Temple and Schur bounds for Fe₃ as a sulfide-bridged triangle

All 3 sites are Fe²⁺ (s = 2). H = Σ J Sᵢ·Sⱼ over 3 bonds (model values, cm⁻¹):
J = 180 on 1–3
J = 130 on 1–2
J = 120 on 2–3
Bound E(S), the lowest energy of total spin S, and find the ground state's spin.

Bounds are rounded outwards (lower ones down, upper ones up), and the terms of Schur's sum are rounded up. Errors and differences come from the printed numbers.

With S(…) summing spins, H is H₀ = 180 S₁·S₃ + 120 S(1,3)·S₂ plus V = 10 S₁·S₂. If S(1,3) has spin a, H₀ has Kambe's levels ε = 30 a(a+1) + 60 S(S+1) − 1440. Also 10 S₁·S₂ ≥ −10×2×(2 + 1) = −60.

By Weyl, a sector's nth level is at least its nth ε − 60; ρ is this bound for n = 2. Its first Kambe state has ⟨H⟩ = η ≥ E, where each bond of V adds J × projection factors × the dot product of the groups it joins. V's squared elements w to other states follow from 6j symbols, and only nonzero ones are listed. Temple gives E ≥ η − Σw/(ρ − η) if η < ρ. The Schur complement gives E ≥ L if L < ρ and Σ w/(ε − 60 − L) ≤ η − L.

S = 1, 3 multiplets: a = 1 at ε = −1260, 2 at −1140, 3 at −960.
  η = −1260 + 10×(1/2)×(−3) = −1275, and ρ = −1200.
  To a = 2 at −1140: w = 10²×63/20 = 315
  Temple: E ≥ −1275 − 315/75 ≥ −1279.20.
  Schur: L = −1278.99 works, as 315/78.99 ≤ 3.988 ≤ 3.99.

S = 0, 1 multiplet: a = 2 at ε = −1260.
  η = −1260 + 10×(1/2)×(−6) = −1290, which is E.

Diagonalization certifies −1277.8068 ≤ E(1) ≤ −1277.8067. Errors from that upper end, relative to η − E ≈ −1275 + 1277.8067 = 2.8067, with Schur and Ritz keeping the lowest Kambe states exactly:
  Weyl: ≥ −1320 (1503%)
  Temple: ≥ −1279.20 (50%)
  1 state: ≥ −1278.99 (42%), ≤ −1275 (100%)
  2 states: ≥ −1277.8079 (0.043%), ≤ −1277.792 (0.52%)

For other spins Weyl gives E(2) ≥ −1140 from a = 0, E(3) ≥ −720 from a = 1, E(4) ≥ −120 from a = 2, and no less for the rest. So S = 0 is lowest, by between −1277.8068 + 1290 = 12.1932 and −1277.8067 + 1290 = 12.1933 cm⁻¹.